Two bosons and an impurity in a one-dimensional trap

Two identical bosons A of mass 1 and an atom B of mass 1 move on a continuous line, each in a harmonic trap with ħ = ω = 1. Pairs repel by gδ(x − x′), with g(AA) = 3 and g(AB) = 10. E is the second level of odd parity of the internal motion, without the centre of mass's ½.

Bounds are rounded outwards (lower ones down, upper ones up). Gaps come from the printed numbers.

In mass-scaled coordinates this is a plane oscillator, where a pair of reduced mass μ makes a δ line of strength γ = g√μ: 3√(1/2) = 2.1213 for AA and 10√(1/2) = 7.0711 for AB. Each ordering fills a wedge of angle φ, with cos²φ = (1/2) × (1/2)/1² = 1/4 (60.00°) for AAB and cos²φ = (1/2) × (1/2)/1² = 1/4 (60.00°) for ABA. Free levels are 2, 4, 4, 6, 6, 6, 8, 8, …, and hard cores on all three pairs give 3 + 180°/60.00° in AAB, so 4 ≤ E ≤ 6.

In the free states with (3, 0) and (1, 2) quanta along and across AA, √π V = 2.1213 × [[1, 0], [0, 1/2]] + 2 × 7.0711 × [[29/128, −0.1218], [−0.1218, 79/128]] ≈ [[5.325, −1.723], [−1.723, 9.789]], with eigenvalues 4.737 and 10.377, so first order estimates 4 + 4.737/√π = 6.673, beyond even the hard-core value.

Weinstein weakens each line by letting it act on only n Hermite modes. With G their free resolvent, each negative eigenvalue of 1/γ + G(ε) is a level lifted above ε. Take ε = 4.32 and the mode x exp(−x²/2), which leaves 2.82 for the motion across. On one line G = Γ(−1.16)/2Γ(−0.66) = −0.76032. Between lines whose directions differ by θ, √π G = Σⱼ C(2j, j) 4⁻ʲ cos²ʲ⁻¹θ (cos²θ − 2j sin²θ)/(2j + 2 − ε):
AA and AB, θ = 60.00°: √(1/4) × [−1/2.32 + (5/8)/0.32 − (33/128)/1.68 − (85/1024)/3.68 − 0.0246/5.68 + …], so the whole series gives G = 0.37817
AB and the other AB, θ = 180° − 60.00°: −√(1/4) × [−1/2.32 + (5/8)/0.32 − (33/128)/1.68 − (85/1024)/3.68 − 0.0246/5.68 + …], so G = −0.37817.
On AA and the normalized sum of the AB modes (whose coupling to AA gains √2), 1/γ + G = [[0.47140 − 0.76032, 0.53481], [0.53481, 0.14142 − 0.76032 − 0.37817]], with eigenvalues −1.28 and −0.0016. Of three free levels under 4.32, one can stay, so E ≥ 4.32. At 4.37, [[−0.160, 0.431], [0.431, −0.794]] lifts one of three, too few.

Rayleigh–Ritz with polynomials in each wedge's polar coordinates gives upper bounds. Gaps are relative to the shift from 4, about 1.14.
n | trial functions | lower | upper | gap | time
1 | hard cores | 4.32 | 6.00 | 147% | 40 ms
2 | hard cores | 5.07 | 6.00 | 82% | 40 ms
4 | 40 | 5.1348 | 5.1375 | 0.24% | 50 ms
8 | 84 | 5.13709 | 5.13738 | 0.025% | 80 ms
16 | 180 | 5.137328 | 5.137369 | 0.0036% | 0.15 s
32 | 288 | 5.1373613 | 5.1373682 | 0.00061% | 0.31 s
So 5.1373613 ≤ E ≤ 5.1373682. Eight modes give 4.383 without AA (whose trial ⟨V⟩ is 0.406) and 4.454 without AB (whose trial ⟨V⟩ is 0.110).

The same methods enclose the other low levels of this symmetry.
level | free | bounds (lower at n = 8) | all cores hard
lowest | 2 | [3.229251, 3.229323] | 1 + 180°/60.00° ≈ 4.000 in AAB
third | 4 | [5.972239, 5.972244] | 1 + 360°/60.00° ≈ 7.000 in AAB
fourth | 6 | [6.730510, 6.730513] | 1 + 360°/60.00° ≈ 7.000 in ABA
fifth | 6 | [7.06883, 7.06952] | 5 + 180°/60.00° ≈ 8.000 in AAB
sixth | 6 | [7.909618, 7.909639] | 3 + 360°/60.00° ≈ 9.000 in AAB

Scaling all couplings:
g(AA), g(AB) | lower at n = 16 | upper
0.3, 1 | 4.2327662 | 4.2327670
1.5, 5 | 4.785911 | 4.785931
6, 20 | 5.470002 | 5.470056
30, 100 | 5.879287 | 5.879335